Density-matrix bounds for phosgene (COCl₂) along its umbrella motion at C, (8e, 8o)

The model geometry is planar C2v, with these bond lengths in Å: each C–Cl 1.73; C–O 1.18. Angle: Cl1–C–Cl2 112°. The three bonds of C make equal angles θ with a plane through it, and are tilted rigidly, at fixed azimuths, to θ = 0°, 10°, 15°, 20°, 25°, 30° and 40°. At each point H is the Coulomb Hamiltonian of 8 electrons in the 8 natural orbitals of a ¹A′ CASSCF/cc-pVDZ solution, with 20 inner orbitals (11 a′, 9 a″) kept full. This finite model is defined by its integrals in double precision, and its lower bounds say nothing about the continuum.

Orbitals at 10° (Cs labels; main atomic weights):
1 (a′): σ(C–O); O 2p 58%, C 2s 25%
2 (a″): σ(C–Cl); Cl 3p 60%, C 2p 37%
3 (a′): σ(C–Cl, C–O); Cl 3p 46%, C 2p 29%
4 (a′): π(C–O); O 2p 62%, C 2p 34%
5 (a′): π*(C–O); C 2p 51%, O 2p 35%
6 (a′): σ*(C–Cl); Cl 3p 41%, C 2s 35%
7 (a″): σ*(C–Cl); C 2p 47%, Cl 3p 29%, non-valence 10%
8 (a′): σ*(C–O); C 2p 40%, O 2p 21%, O 2s 14%, non-valence 11%

E(θ) is H's lowest singlet eigenvalue, in millihartree (mEh) from −1031.710 hartree. The correlation energy will mean its depth below the restricted Hartree–Fock solution of H that is reached from Φ, the closed-shell determinant of these orbitals with most weight in that state. How do the lower bounds hold up along this path, and do MP2 or coupled cluster fall below them?

Energy bounds are rounded outwards (lower ones down, upper ones up), and MP2, CCSD and CCSD(T) energies towards E. The bounds' gaps, and the percentages that follow, come from the printed numbers.

⟨H⟩ is linear in the one- and two-electron density matrices (the moments), so its minimum under conditions that every state obeys is a lower bound, here certified in interval arithmetic. The minimizing moments are called the optimum. With annihilators a, occupations n = a†a and their total N, ⟨B†B⟩ ≥ 0 for any linear combination B of monomials aa (D), a†a† (Q) or a†a (G). For aaa (T1) or a†aa (T2), the three-electron terms cancel in ⟨B†B + BB†⟩ ≥ 0. The moments are spin-invariant, and obey the sum rules ⟨X(N − 8)⟩ = ⟨XS_z⟩ = 0 for X = 1 or a†a.

Full CI gives the trial state Ψ (¹A′), which is numerically exact, so the gaps below are the lower bounds' own slack.
θ | natural occupations | weight of Φ | correlation energy | E ≤
0° | 1.98 1.98 1.97 1.94 0.06 0.03 0.02 0.02 | 0.94 | 116 | −136.018
10° | 1.98 1.98 1.97 1.93 0.07 0.03 0.02 0.02 | 0.93 | 119 | −119.438
15° | 1.98 1.97 1.97 1.92 0.08 0.03 0.02 0.02 | 0.93 | 122 | −97.782
20° | 1.98 1.97 1.97 1.91 0.09 0.03 0.02 0.02 | 0.92 | 126 | −65.447
25° | 1.98 1.97 1.97 1.90 0.11 0.03 0.02 0.02 | 0.91 | 132 | −19.740
30° | 1.98 1.97 1.97 1.88 0.13 0.03 0.03 0.02 | 0.90 | 138 | 43.923
40° | 1.98 1.96 1.96 1.87 0.14 0.03 0.03 0.02 | 0.89 | 141 | 261.613

Lower bounds, with each gap as a share of the correlation energy:
θ | DQ | DQG | DQG+T1 | DQG+T1+T2
0° | −637 (432%) | −149.38 (12%) | −139.60 (3.1%) | −136.413 (0.34%)
10° | −623 (423%) | −133.28 (12%) | −123.20 (3.2%) | −119.840 (0.34%)
15° | −605 (416%) | −112.22 (12%) | −101.78 (3.3%) | −98.196 (0.34%)
20° | −579 (408%) | −80.72 (12%) | −69.79 (3.4%) | −65.881 (0.34%)
25° | −544 (397%) | −36.06 (12%) | −24.54 (3.6%) | −20.208 (0.35%)
30° | −496 (391%) | 26.38 (13%) | 38.56 (3.9%) | 43.405 (0.38%)
40° | −330 (420%) | 241.1 (15%) | 254.93 (4.7%) | 260.946 (0.47%)
mean seconds | 0.3 | 0.5 | 1.0 | 7.8

Next is the DQG optimum, uncertified. An eigenvalue is the least value of a condition's mean square over B with coefficients of norm 1 (– if above −10⁻⁵).
θ | DQG gap | largest difference from Ψ's occupations | T1 eigenvalue | T2 eigenvalue | gap closed by T1
0° | 13.362 | 0.0086 | −0.0073 | −0.011 | 73%
10° | 13.842 | 0.0096 | −0.0076 | −0.011 | 73%
15° | 14.438 | 0.011 | −0.0079 | −0.011 | 72%
20° | 15.273 | 0.012 | −0.0082 | −0.012 | 72%
25° | 16.32 | 0.013 | −0.0087 | −0.012 | 71%
30° | 17.543 | 0.014 | −0.0092 | −0.013 | 69%
40° | 20.513 | 0.013 | −0.011 | −0.015 | 67%

At 10°, Ψ has the leading weights |22220000⟩ 0.934, |22202000⟩ 0.025, |21120110⟩ 0.0072 (digits are occupations of that point's natural orbitals, in order). The DQG optimum violates T2, for example on orbitals 1 [σ(C–O)], 2 [σ(C–Cl)], 3 [σ(C–Cl, C–O)], 4 [π(C–O)] and 6, 7 [σ*(C–Cl)]. Take B₁ = a†₄↓a₆↑a₂↑, B₂ = a†₄↓a₇↑a₃↑ and B₃ = a†₄↓a₇↑a₁↑ (braces are anticommutators).
rounded mean of | Ψ | DQG
{B₁†, B₁} = n₂↑(1−n₄↓)n₆↑ + (1−n₂↑)n₄↓(1−n₆↑) = n₄↓ − n₂↑n₄↓ + n₂↑n₆↑ − n₄↓n₆↑ | 0.0088 | 0.0108
{B₂†, B₂} = n₃↑(1−n₄↓)n₇↑ + (1−n₃↑)n₄↓(1−n₇↑) | 0.0102 | 0.0070
{B₃†, B₃} = n₁↑(1−n₄↓)n₇↑ + (1−n₁↑)n₄↓(1−n₇↑) | 0.0061 | 0.0007
{B₁†, B₂} = [(1−n₄↓) + n₄↓]a†₂↑a†₆↑a₇↑a₃↑ = a†₂↑a†₆↑a₇↑a₃↑ | 0.0069 | 0.0076
{B₁†, B₃} = [(1−n₄↓) + n₄↓]a†₂↑a†₆↑a₇↑a₁↑ = a†₂↑a†₆↑a₇↑a₁↑ | 0.0034 | 0.0026
{B₂†, B₃} = [(1−n₄↓)n₇↑ − n₄↓(1−n₇↑)]a†₃↑a₁↑ = −(n₄↓ − n₇↑)a†₃↑a₁↑ | 0.0002 | −0.0012
For B = B₁ − B₂ − B₃, the last column gives ⟨B†B + BB†⟩ = 0.0108 + 0.0070 + 0.0007 − 2×0.0076 − 2×0.0026 − 2×0.0012 = −0.0043, against 0.0049 in Ψ. Alone, this 3×3 block gives E ≥ −133.20, closing 0.6% of the gap.

That optimum also violates T1, for example on orbitals 2 [σ(C–Cl)] and 6, 7 [σ*(C–Cl)]. Take B₁ = a₇↑a₆↑a₂↓ and B₂ = a₇↑a₆↓a₂↑.
rounded mean of | Ψ | DQG
{B₁†, B₁} = n₂↓n₆↑n₇↑ + (1−n₂↓)(1−n₆↑)(1−n₇↑) = 1 − n₂↓ − n₆↑ − n₇↑ + n₂↓n₆↑ + n₂↓n₇↑ + n₆↑n₇↑ | 0.0025 | 0.0007
{B₂†, B₂} = n₂↑n₆↓n₇↑ + (1−n₂↑)(1−n₆↓)(1−n₇↑) | 0.0027 | 0.0003
{B₁†, B₂} = [n₇↑ + (1−n₇↑)]a†₂↓a†₆↑a₆↓a₂↑ = a†₂↓a†₆↑a₆↓a₂↑ | 0.0014 | 0.0022
In the last column the cross term's size exceeds the Cauchy–Schwarz limit √(0.0007×0.0003) = 0.0005. For B = B₁ − B₂, ⟨B†B + BB†⟩ = 0.0007 + 0.0003 − 2×0.0022 = −0.0034, against 0.0024 in Ψ. Alone, this 2×2 block gives E ≥ −133.22, closing 0.4% of the gap.

At 40°, where the DQG gap is largest in mEh, Ψ has the leading weights |22220000⟩ 0.892, |22202000⟩ 0.053, |21120110⟩ 0.0075. The DQG optimum violates T2, for example on orbitals 1 [σ(C–O)], 2 [σ(C–Cl, C–O)], 4 [mixed], 5 [π*(C–O)] and 8 [σ*(C–O)]. Take B₁ = a†₅↓a₂↑a₁↑ and B₂ = a†₄↓a₈↑a₁↑.
rounded mean of | Ψ | DQG
{B₁†, B₁} = n₁↑n₂↑(1−n₅↓) + (1−n₁↑)(1−n₂↑)n₅↓ = n₅↓ + n₁↑n₂↑ − n₁↑n₅↓ − n₂↑n₅↓ | 0.9131 | 0.9114
{B₂†, B₂} = n₁↑(1−n₄↓)n₈↑ + (1−n₁↑)n₄↓(1−n₈↑) | 0.0023 | −0.0002
{B₁†, B₂} = [n₁↑ + (1−n₁↑)]a†₂↑a†₄↓a₈↑a₅↓ = a†₂↑a†₄↓a₈↑a₅↓ | 0.0250 | 0.0390
The last column's −0.0002 for B₂ is already impossible, and the cross term makes it worse. For B = B₁ − 15B₂, ⟨B†B + BB†⟩ = 0.9114 − 225×0.0002 − 30×0.0390 = −0.3036, against 0.6806 in Ψ. Alone, this 2×2 block gains next to nothing.

That optimum also violates T1, for example on orbitals 3 [σ(C–Cl)], 4 [mixed] and 6 [σ*(C–Cl)]. For B = a₆↑a₄↑a₃↑, {B†, B} = n₃↑n₄↑n₆↑ + (1−n₃↑)(1−n₄↑)(1−n₆↑) = 1 − n₃↑ − n₄↑ − n₆↑ + n₃↑n₄↑ + n₃↑n₆↑ + n₄↑n₆↑ has the mean 0.0028 in Ψ, but −0.0015 in that optimum. Alone, this inequality gains next to nothing.

MP2, CCSD (iterated from the CISD amplitudes) and CCSD(T) are floating-point values for the same H, on the restricted Hartree–Fock solution that Φ relaxes to.
θ | HOMO–LUMO gap (hartree) | MP2 | CCSD | CCSD(T)
0° | 0.86 | −116.7 | −134.99 | −135.61
10° | 0.78 | −99.3 | −118.35 | −119.01
15° | 0.74 | −76.5 | −96.62 | −97.31
20° | 0.70 | −42.7 | −64.17 | −64.92
25° | 0.67 | 4.9 | −18.31 | −19.13
30° | 0.63 | 70.5 | 45.56 | 44.64
40° | 0.58 | 290.3 | 264.1 | 262.46
All the values shown lie above the upper bounds, and so above E.

One point's lower bound and another's upper bound enclose E(40°) − E(0°), which the trial energies put at 397.631.
conditions | at least | at most | width over that
DQG | 241.1 − (−136.018) = 377.118 | 261.613 − (−149.38) = 410.993 | 8.5%
DQG+T1 | 254.93 − (−136.018) = 390.948 | 261.613 − (−139.60) = 401.213 | 2.6%
DQG+T1+T2 | 260.946 − (−136.018) = 396.964 | 261.613 − (−136.413) = 398.026 | 0.27%
DQG proves that 0° is the lowest of these points in this orbital space, whereas DQ cannot rule out 10°, 15°, 20°, 25°, 30° or 40°.